An acceptor in a spherical valence band under uniaxial strain

The Luttinger parameters are γ₁ = 1 and γ₂ = γ₃ = 0.4. With spin-3/2 matrices J, in effective atomic units, H = p² − 0.4(p·J)² + 0.05J_z² − 1/r. Enclose E, the lowest level with F_z = L_z + J_z = 3/2 and odd parity, in the 3D continuum.

Bounds are rounded outwards (lower ones down, upper ones up). Gaps and percentages come from the printed numbers.

The bands' inverse masses are 0.2 and 1.8. At p = 0 the states J_z = 3/2, 1/2, −1/2, −3/2 have energies 0.1125, 0.0125, 0.0125 and 0.1125, so the lowest edge is E₀ = 0.0125. The kinetic energy is ½p·Gp for a 12×12 matrix G, whose symmetric choice has eigenvalues −0.6 (×4), 1.4 (×6) and 3 (×2). The momenta commute, so 0.8iε_abc J_c can be added to G_ab for free, which makes them 0.2 (×10) and 5 (×2).

The kinetic energy is at least 0.1p², and the sector's lowest Coulomb level has n = 2, so E ≥ −1/(2·0.2·2²) + 0.0125 ≥ −0.6125. From above, the trial function r e^(−λr) with nℓ, m, spin = 2p, 1, 1/2 has ⟨H⟩ = 0.42λ² − 0.5λ + 0.0125, and λ = 0.6 gives E ≤ −0.1363.

To prove E ≥ ε, show that H − ε has no negative eigenvalue. For a share t of the kinetic energy, write H − ε = [t(p² + λ²)/2 − 1/r] + W. The bracket is diagonal in the Sturmians, which are Coulomb functions with the common exponent λ and ⟨1/r⟩ = 1. Its entries are tλn − 1, with n = radial nodes + ℓ + 1, so only the first few are negative. W is a sum of squares ‖Xψ‖². Projecting each Xψ on a few Sturmians can only lower it, and leaves a finite matrix (Bazley–Fox).

Now every square is projected on n ≤ N + 1 and ℓ ≤ max ℓ + 1. The upper bound is Rayleigh–Ritz's on n ≤ N, with its own λ, and both are checked in interval arithmetic.
N | max ℓ | functions | λ | t | lower | upper | gap/binding | seconds, given λ
2 | 1 | 2 | 2.3 | 0.198 | −0.514 | −0.27 | 0.47 | 0.2
3 | 2 | 4 | 2.2 | 0.198 | −0.507 | −0.28 | 0.44 | 0.1
4 | 3 | 10 | 2.2 | 0.198 | −0.5035 | −0.4950 | 0.017 | 0.1
6 | 5 | 26 | 2.2 | 0.198 | −0.50265 | −0.5012 | 0.0028 | 0.2
8 | 6 | 46 | 2.2 | 0.198 | −0.502496 | −0.50224 | 5.0e-4 | 0.2
11 | 7 | 92 | 2.2 | 0.198 | −0.502440 | −0.502374 | 1.3e-4 | 0.2
15 | 8 | 148 | 2.2 | 0.198 | −0.5024228 | −0.5024102 | 2.4e-5 | 0.3
21 | 9 | 280 | 2.2 | 0.198 | −0.5024182 | −0.50241639 | 3.5e-6 | 0.7
29 | 11 | 496 | 2.2 | 0.198 | −0.50241712 | −0.50241677 | 6.8e-7 | 2
The binding energy obeys 0.51491677 ≤ E₀ − E ≤ 0.51491712, and relative gaps use its lower end. The earlier lower bound falls short of the best upper one by 21% (heaviest mass).

At N = 15 and ε = −0.5024228, W = ½p·(G − 0.198)p + diag(0.1357628, 0.0357628, 0.0357628, 0.1357628).

Keeping only the lowest angular momenta, at N = 15 and the same λ, with t searched afresh:
max ℓ | its weight in ψ at N = 29 (uncertified) | lower | upper
1 | 0.9252 | −0.513 | −0.28
3 | 0.0747 | −0.5024254 | −0.502364
5 | 2.5e-5 | −0.5024228 | −0.5024102

The best Ritz function's moments (uncertified), with the first trial's in brackets, are ⟨1/r⟩ ≈ 1.13 (0.300), ⟨r⟩ ≈ 1.13 (4.17), ⟨p²⟩ ≈ 5.59 (0.360), ⟨J_z⟩ ≈ 0.844 (0.500) and ⟨J_z²⟩ ≈ 1.30 (0.250).

Other levels, bounded the same way:
sector | level | lower | upper | level − E ≥ | ≤
F_z = 3/2, even | 1 | −1.20220 | −1.20206 | −0.69979 | −0.69964
F_z = 1/2, even | 1 | −1.25440 | −1.25420 | −0.75199 | −0.75178
F_z = 1/2, odd | 1 | −0.52032 | −0.52029 | −0.01791 | −0.01787

The sector's lowest level of H + gJ_z² is concave in g, and its slope is the mean ⟨J_z²⟩. So the chords between lower bounds at ±g and E ≤ −0.50241677 enclose that mean.
g | lower at g | lower at −g | mean ≥ | ≤
0.01 | −0.48958807 | −0.51555683 | 1.282 | 1.315
0.002 | −0.49982657 | −0.50502025 | 1.2951 | 1.3018
0.0002 | −0.50215765 | −0.50267687 | 1.2956 | 1.3005